The second S level of four bosons on a centre of charge 6, by projecting the repulsion

Four identical spinless bosons of unit mass and charge −1 move around a fixed charge Z = 6. In the continuum and in atomic units, H = Σᵢ(pᵢ²/2 − 6/rᵢ) + Σᵢ<ⱼ 1/rᵢⱼ. The sector S has L = 0 and even parity, with multiplets at E₁ ≤ E₂ ≤ …. Enclose E₂.

Bounds and ranges are rounded outwards (lower ends down, upper ends up), with the blocks' levels rounded down. The shares kept and each step's gap come from the printed numbers.

Without repulsion the orbitals lie at −18/n², and S begins with 1s⁴ at −72; 1s³2s at −58.5; 1s³3s at −56. So E₂ ≥ −58.5. As Z → ∞ the second level becomes 1s³2s. The hydrogenic Slater integrals of 1s³2s, in units of Z, are F⁰ = 5/8 for 1s²; F⁰ = 17/81, G⁰ = 16/729 for 1s2s.

For a projector P on pair functions, Cauchy–Schwarz gives 1/r₁₂ ≥ P(P r₁₂ P)⁻¹P (Bazley). With a single function this replaces ⟨1/r₁₂⟩ by 1/⟨r₁₂⟩. At Z = 6 the six pairs of 1s³2s S are:
pair | number | ⟨1/r₁₂⟩ | ⟨r₁₂⟩ | share kept
1s² S | 3 | F⁰ = 3.750 | 0.3646 | 73%
1s2s S | 3 | F⁰ + G⁰ = 1.391 | 1.028 | 70%
Summed over pairs, that keeps 11.1 of a repulsion of 15.4.

Let P cover all pairs from 1s–2s, so that a boson outside this set feels no repulsion. Lower all omitted orbitals of each l to the first of them, written for instance ≥3s (Fox). This comparison Hamiltonian splits into blocks. The inner block, with all four in the set, has five states, starting at −55.217 and −46.934. The others have infinitely degenerate levels. Here are the lowest few, one for each symmetry of the core, which is named by its largest component:
1s³ S + ≥3s: −45.566 − 18/9 ≥ −47.566
1s² S + ≥2p, ≥2p: −33.179 − 18/4 − 18/4 ≥ −42.179
The first undercuts −46.934, so E₂ ≥ −47.566.

Next we add hydrogenic shells or compact orbitals r^(l+j) exp(−12r), j = 0, 1, …, whose one-boson levels are also replaced by lower bounds. Compact (1,1) means one s and one p in all. At each step E₂ lies above the lesser of the two block columns, and below full CI in the same orbitals, all verified in interval arithmetic. Gaps are relative to 13.657, the best CI energy's rise above −58.5, and times leave out the integrals and the other moves.
step | added | states | inner block's second level | lowest other block | CI | gap | seconds | other moves tried, and their gaps
1 | 1s–2s | 5 | −46.934 | S + ≥3s at −47.566 | −42.641 | 36% | 0.1 | –
2 | 3s | 15 | −46.988 | S + ≥4s at −46.641 | −44.395 | 19% | 0.02 | compact (1,1): 24%
3 | compact (1,1) | 46 | −45.765 | S + ≥4s at −45.440 | −44.576 | 8.7% | 0.03 | 4s: 19%
4 | compact (2,2,1) | 163 | −45.301 | S + ≥4s at −45.017 | −44.755 | 4.0% | 0.07 | 4s: 8.4%
5 | compact (3,3,2,1) | 604 | −45.128 | S + ≥4s at −44.883 | −44.812 | 2.3% | 0.4 | 4s: 3.8%; 2p: 3.6%
6 | compact (5,4,3,2) | 2140 | −45.042 | S + ≥4s at −44.831 | −44.835 | 1.5% | 0.8 | 4s: 2.2%; 2p: 2.0%
7 | compact (7,6,5,4,3) | 16050 | −44.972 | S + ≥4s at −44.782 | −44.842 | 0.95% | 3.9 | 4s: 1.5%; 2p: 1.3%
8 | 2p | 18485 | −44.961 | S + ≥4s at −44.782 | −44.843 | 0.86% | 3.7 | 4s: 0.94%
9 | 4s | 19984 | −44.960 | S + ≥5s at −44.377 | −44.843 | 0.86% | 4.9 | 3p: 0.86%
Step 2 moves the limiting block's ≥3s to ≥4s, worth 18(1/9 − 1/16) = 0.875, and the bound, now set by the inner block, gains 0.578. Thus −44.960 ≤ E₂ ≤ −44.843, from step 9.

These diagnostics are uncertified, and use unrounded values. The last CI state's repulsion of 11.9 comes mainly from the pair symmetries below. The fourth column is the share that the projection misses in each step's own CI state, or a dash if that has no such pairs. The last is how far the second inner level, whichever state that then is, falls if this symmetry's repulsion is dropped.
symmetry | pairs | repulsion | missed at steps 1–9 | fall
S | 5.99 | 11.9 | 26%, 19%, 5.3%, 2.8%, 2.0%, 1.6%, 1.0%, 0.95%, 0.95% | 13.5
P° | 0.01 | 0.0140 | –, –, 19%, 6.8%, 3.8%, 2.9%, 1.8%, 1.6%, 1.6% | 0.0171
In all 0.11 is missed, 99.8% of it in S pairs, against a last gap of 0.117. Traces aside, the CI state (in brackets, the inner block's) has 3.996 (3.997) s and 0.003 (0.003) p bosons, and in unscreened orbitals it includes 50% (51%) 1s³2s, 41% (40%) 1s³3s, 3.3% (3.2%) 1s²2s² and 2.1% (2.1%) 1s⁴.

The S continuum starts at the lowest S level of three bosons, which a separate calculation puts in [−43.56, −43.55]. So E₂ is bound by 1.28 to 1.41. Step 9's other eigenvalues put E₁ in [−51.957, −51.769]. With the inner block's next level in place of its second, the lower bound on E₃ first clears −44.843 at step 6, with −44.831, and reaches −44.377 at step 9, which proves E₃ − E₂ ≥ 0.466.

Beyond first order, Δ = E₂ + (13/8)Z² − 2.57047Z lies in [−1.883, −1.765]. Projection and CI at other charges give:
Z = 4 (1s–6s, 2p–3p + 25 compact): E₂ in [−17.535, −17.475], Δ in [−1.817, −1.756]
Z = 10 (1s–4s, 2p + 25 compact): E₂ in [−138.808, −138.562], Δ in [−2.013, −1.766]